Thermal correlation of the spin-½ Heisenberg antiferromagnet on the square lattice at T = 12

The infinite square lattice has a site at each integer (x,y). Bonds join sites that differ by (1,0) or (0,1). Each site has Pauli matrices σ = (X, Y, Z), and H is the sum of σᵢ·σⱼ over bonds. Bound ⟨Z₁Z₂⟩, where spin 1 is on the site at (0,0) and spin 2 is on the site at (1,0), in any equilibrium state at temperature T = 12 that has all of H's symmetries.

Bounds are rounded outwards (lower ones down, upper ones up), unless marked "about". Gaps come from the printed numbers.

In equilibrium no local operator a can lower the free energy, which gives the energy–entropy balance ⟨a†[H,a]⟩/T ≥ ⟨a†a⟩ ln(⟨a†a⟩/⟨aa†⟩). The right side is convex, and so at least its tangent (1 + t)⟨a†a⟩ − c⟨aa†⟩ whenever c ≥ eᵗ.

Number the nearby sites 3 = (−1,0), 4 = (0,1), 5 = (0,−1), 6 = (2,0), 7 = (1,1), 8 = (1,−1). Then [H, Z₁] = −2iY₁X₂ − 2iY₁X₃ + 2iX₁Y₂ + 2iX₁Y₃ − 2iY₁X₄ − 2iY₁X₅ + 2iX₁Y₄ + 2iX₁Y₅, and so on. Symmetry, with complex conjugation, reduces the averages needed below to m₁ = ⟨Z₁Z₂⟩, m₂ = ⟨Z₂Z₃⟩ and m₃ = ⟨Z₂Z₄⟩. Each inequality is scaled to whole numbers.

For a lower bound:
a = X₂ − X₁ − iY₁Z₂ + iZ₁Y₂ has ⟨a†a⟩ = 4 − 12m₁, ⟨aa†⟩ = 4 + 4m₁ and ⟨a†[H,a]⟩ = 16 − 120m₁ + 24m₂ + 48m₃, and with t = 1, c = 11/4 gives 13 + 75m₁ + 6m₂ + 12m₃ ≥ 0.
The positive operator (1 − X₂X₄)(1 − Y₂Y₄) gives 1 − 3m₃ ≥ 0.
The positive operator (1 − X₂X₃)(1 − Y₂Y₃) gives 1 − 3m₂ ≥ 0.
Added with weights 1, 4, 2, these make 19 + 75m₁ ≥ 0. So m₁ ≥ −19/75, about −0.253.

For an upper bound:
a = X₁X₂ + Y₁Y₂ + Z₁Z₂ has ⟨a†a⟩ = 3 − 6m₁, ⟨aa†⟩ = 3 − 6m₁ and ⟨a†[H,a]⟩ = −72m₁ + 24m₂ + 48m₃, and with t = 0, c = 1 gives −3m₁ + m₂ + 2m₃ ≥ 0.
a = X₂ − X₁ + iY₁Z₂ − iZ₁Y₂ has ⟨a†a⟩ = 4 + 4m₁, ⟨aa†⟩ = 4 − 12m₁ and ⟨a†[H,a]⟩ = −16 − 88m₁ − 8m₂ − 16m₃, and with t = −1/8, c = 23/26 gives −101 − 1673m₁ − 52m₂ − 104m₃ ≥ 0.
Added with weights 45, 1, these make −101 − 1808m₁ − 7m₂ − 14m₃ ≥ 0. As no m exceeds 1 in size, m₁ ≤ −5/113, about −0.044.

Imposing this for every a on k connected sites, at 12 equally spaced t up to ±0.6875, with stationarity and positive density matrices on k + 1 sites, is a semidefinite program. Gaps are relative to the size of a 14-site cluster's uncertified −0.089.
k | shapes of k sites | unknown averages | m₁ ≥ | m₁ ≤ | gap | time
1 | 1 | 1 | −1.000 | 0.002 | 1126% | 0.06 s
2 | 1 | 3 | −0.241 | −0.056 | 208% | 0.1 s
3 | 2 | 23 | −0.150 | −0.062 | 99% | 0.6 s

At k = 3, the range is [−0.556, 0.334] without the balance inequalities, [−0.515, −0.062] with only the negative t, [−0.150, −0.054] with only the positive t, and [−0.151, −0.061] with four t up to ±0.5625. Leaving out stationarity changes neither end by as much as 0.001. At other temperatures, with the t spaced to suit, it is [−0.024, −0.019] at T = 48, [−0.055, −0.036] at T = 24, [−0.412, −0.093] at T = 6 and [−0.556, −0.121] at T = 3.